The ground-state spin of Fe₄Ni₂ as a singly bridged pair of triangles

Sites 1, 2, 5, 6 are Fe³⁺ (s = 5/2); sites 3, 4 are Ni²⁺ (s = 1). H = Σ J Sᵢ·Sⱼ over 7 bonds (model values, cm⁻¹):
J = 40 on 1–2, 5–6
J = 20 on 1–3, 2–3, 4–5, 4–6
J = 10 on 3–4
Without diagonalizing, which total spin from 0 to 12 has the least energy E(S)? M is the total Sᶻ.

Bounds are rounded outwards (lower ones down, upper ones up) unless marked “about”. Differences and the percentage come from the printed bounds.

Lieb–Mattis fails on the loop 1–2–3–1, with its 3 antiferromagnetic bonds. A best collinear state turns 2, 3, 5 down and frustrates 2–3, 4–6, for an energy −710 + 2×100 = −510 and |M| = 0.

S(A) sums the spins on the sites A, and a ⊗ b → c gives the sizes of two spins and of their sum. In a coupled state Sᵢ acts as gᵢS(A) (projection theorem), with g = 1 at first. Joining A to B adds the energy K times the product S(A)·S(B), where K = Σ J gᵢgⱼ over the bonds between them:
  S₁ with S₂, 5/2 ⊗ 5/2 → 0: product (0 − 8.75 − 8.75)/2 = −8.75, K = 40, energy −350.
  S₃ with S₄, 1 ⊗ 1 → 0: product (0 − 2 − 2)/2 = −2, K = 10, energy −20.
  S₅ with S₆, 5/2 ⊗ 5/2 → 0: product (0 − 8.75 − 8.75)/2 = −8.75, K = 40, energy −350.
So min E ≤ −2×350 − 20 = −720, with S = 0. DMRG finds nothing lower, which leaves E(0) ≤ −720. Any sector with a lower bound above that is out.

Split H − 40M into solvable pieces, whose minima add up to a lower bound. M′ is a piece's own M:
  20 S₁·S₂ − 20M′ is least at 5/2 ⊗ 5/2 → 0: 20×(−8.75) − 20×0 = −175; likewise S₅·S₆
  10 S₃·S₄ − 20M′ is least at 1 ⊗ 1 → 1: 10×(−1) − 20×1 = −30
  10 S(1,2,3)² − 20M′ is least at spin 0: 10×0 − 20×0 = 0; likewise S(4,5,6)²
Bonds in several pieces get their full J: 2×20 = 40 on 1–2 (and bonds equivalent by symmetry). The pieces' fields total 2×20 = 40 on every site. Subtract the squares' s(s+1) terms, 390. The sum is −2×175 − 30 − 390 = −770, so at M = S, E(S) ≥ −770 + 40S. That reaches −720 at S ≈ 1.25, and excludes S ≥ 2.

A moment bound minimizes ⟨H⟩ requiring only ⟨O†O⟩ ≥ 0 for spin polynomials O of a given degree (at degree 3, scalars and vectors on connected sites), and that S² acts as S(S+1) in the moments used. Optimality adds two facts about a sector's lowest state: ⟨[H, Sᵢ·Sⱼ×Sₖ]⟩ = 0, and ⟨[O, [H, O]]⟩ ≥ 0 for O = Σ c Sᵢ·Sⱼ. Certified bounds on E(S) (costs are for S = 0):
S | multiplets | degree 1 (5 moments, <0.1 s) ≥ | degree 2 (33, <0.1 s) ≥ | + optimality (33, <0.1 s) ≥ | + degree 3 (75, 0.2 s) ≥ | trial ≤
0 | 42 | −740.01 | −724.48 | −724.48 | −720.48 | −720.00
1 | 117 | −726.67 | −713.56 | −713.45 | −710.73 | −709.99
The spins not listed are already excluded.

Degree 1 removes none; degree 2 removes S = 1. E(0) is enclosed to 0.48 cm⁻¹ (0.067% of 720). So the ground state has S = 0, as the collinear state suggests. The lowest level of another spin lies between −710.73 + 720 = 9.27 and −709.99 + 720.48 = 10.49 cm⁻¹ higher. In H − hM, no higher spin crosses before h = 9.27 cm⁻¹, about 9.9 T at g = 2 (0.9337 cm⁻¹ per tesla).

Uncertified, symmetrized ⟨Sᵢ·Sⱼ⟩ at S = 0 in the last relaxation (trial state in brackets), for one bond of each symmetry class: −8.62 (−8.75) on 1–2, −0.15 (0.00) on 1–3, −1.82 (−2.00) on 3–4.